Zero-point energy of N₃⁻ with the exact kinetic energy

In N₃⁻, let ρ₁ and ρ₂ be the vectors from the central N to the two outer N atoms, in units of 1.178 Å, and θ the angle between them. Put uᵢ = 1/|ρᵢ|, zᵢ = 1 − uᵢ and d = cos θ + 1. With the commonest isotopes and the centre of mass removed, in cm⁻¹,

H = −0.8675(∇₁² + ∇₂²) − (0.9314∇₁ + 0.9314∇₂)² + V₁ + V₂ + 0.8675(u₁² + u₂²)(25100d + 7700d²) + W,
Vᵢ = 480000zᵢ² − 523000zᵢ³ + 10000000zᵢ⁶,
W = 110000z₁z₂.

The potential was fitted to B3LYP/def2-TZVPPD gradients near equilibrium, except for the sixth powers, which were added to keep each Vᵢ above most of its quadratic term. The rounded numbers define H. Bound the lowest of its levels E₀ ≤ E₁ ≤ … with zero angular momentum and no exchange symmetry imposed. All claims are about this model, not about experiment.

Bounds, including any figure marked "at least", are rounded outwards (lower ones down, upper ones up), and the coefficients of inequalities in the safe direction. Gaps and percentages come from the printed bounds.

Three steps lead to a solvable operator below H. The term with the sum of gradients is the central N atom's kinetic energy, which is nonnegative and is dropped. By Sturm's theorem Vᵢ ≥ 387000zᵢ². And completing squares, 110000z₁z₂ ≥ −55000(z₁² + z₂²).

At zero angular momentum ψ depends only on the lengths ρᵢ and on c = cos θ, and on ρ₁ρ₂ψ each −∇ᵢ² acts as −∂²/∂ρᵢ² + uᵢ²L², with L² = −∂_c(1 − c²)∂_c. What is left therefore separates, since both bonds see the same angular operator L² + 25100d + 7700d². Its lowest levels λ are at least 223.85 and 672.78, as found in Legendre polynomials with the potential among high degrees replaced by its minimum.

Each bond is then a Kratzer problem k(−∂²/∂ρ² + λu²) + Dz², with levels D(1 − g/n²) for g = D/k and n = v + ½ + √(g + λ + ¼), v = 0, 1, …. For N–N, k = 0.8675 and D = 387000 − 55000 = 332000, so g ≈ 382709 and the lowest has n − √g ≈ 0.681098 and an energy of at least 729.83. Adding the two bonds' energies at the same λ, for quanta (v₁, v₂, angular), gives E₀ ≥ 1459.66 from (0, 0, 0), E₁ ≥ 2234.86 from (0, 0, 1), E₂ ≥ 2526.87 from (0, 1, 0) and E₃ ≥ 2526.87 from (1, 0, 0) (200 ms).

That bound on E₀ is 938 under the best upper bound below, or 39% of E₀. In the best trial state below (uncertified), the central atom's kinetic energy accounts for 571 of it, the lowered stretching curves for 168 and the cross terms for 73; the other 126 is gained by relaxing the state.

Temple's inequality needs a bound on E₁ above E₀ ≈ 2397.4, and 2234.86 is below it. Call the separable operator H₀. The levels of H₀ + t(H − H₀) rise with t, so a lower bound at one t holds at all larger t, and for H. If at some t a level's Ritz value is under the known bound on the next, Lehmann's method bounds that level and all lower ones from below. Starting from the separable state (0, 0, 2), with 520 functions (25 s):

t | known | Ritz value of the level beneath, at this t | new bounds
0.18 | E₄ ≥ 3009.62 | 2929.3 | E₃ ≥ 2929.2
0.24 | E₃ ≥ 2929.2 | 2860.0 | E₂ ≥ 2859.9
0.32 | E₂ ≥ 2859.9 | 2787.4 | E₁ ≥ 2787.3

Now take ρ₁^527.2 exp(−526ρ₁) ρ₂^527.2 exp(−526ρ₂) (1 − cos θ)^130 times a polynomial in ρ₁, ρ₂ and cos θ. All integrals are rational multiples of its norm (3.3 s). The Ritz energy ε is an upper bound, and with E₁ ≥ 2787.3 and the variance σ², Temple's lower bound is ε − σ²/(2787.3 − ε), provided that the denominator is positive.

degree | functions | ε | σ² | Temple's bound | gap/E₀
0 | 1 | 2490 | 312700 | 1438 | 44%
2 | 10 | 2403 | 32150 | 2319 | 3.5%
4 | 35 | 2397.8 | 2653 | 2390.9 | 0.29%
6 | 84 | 2397.44 | 210.1 | 2396.89 | 0.023%
8 | 165 | 2397.413 | 16.16 | 2397.371 | 0.0018%
10 | 286 | 2397.4114 | 1.147 | 2397.4084 | 0.00013%

So 2397.4084 ≤ E₀ ≤ 2397.4114 for N₃⁻. The harmonic frequencies of this H are 2103.39, 1362.52, 673.31 and 673.31, and half their sum, 2406.265, is too high by at least 8.8. The best state has ⟨zᵢ⟩ = 0.00362 and ⟨d⟩ = 0.0077, uncertified.

Gaps and ratios use the printed bounds unless stated. Intermediate decimals and uncertified values are each rounded from full precision, but the half sum and the gain from relaxing use the printed ones. The final lower bound is the row of degree 10.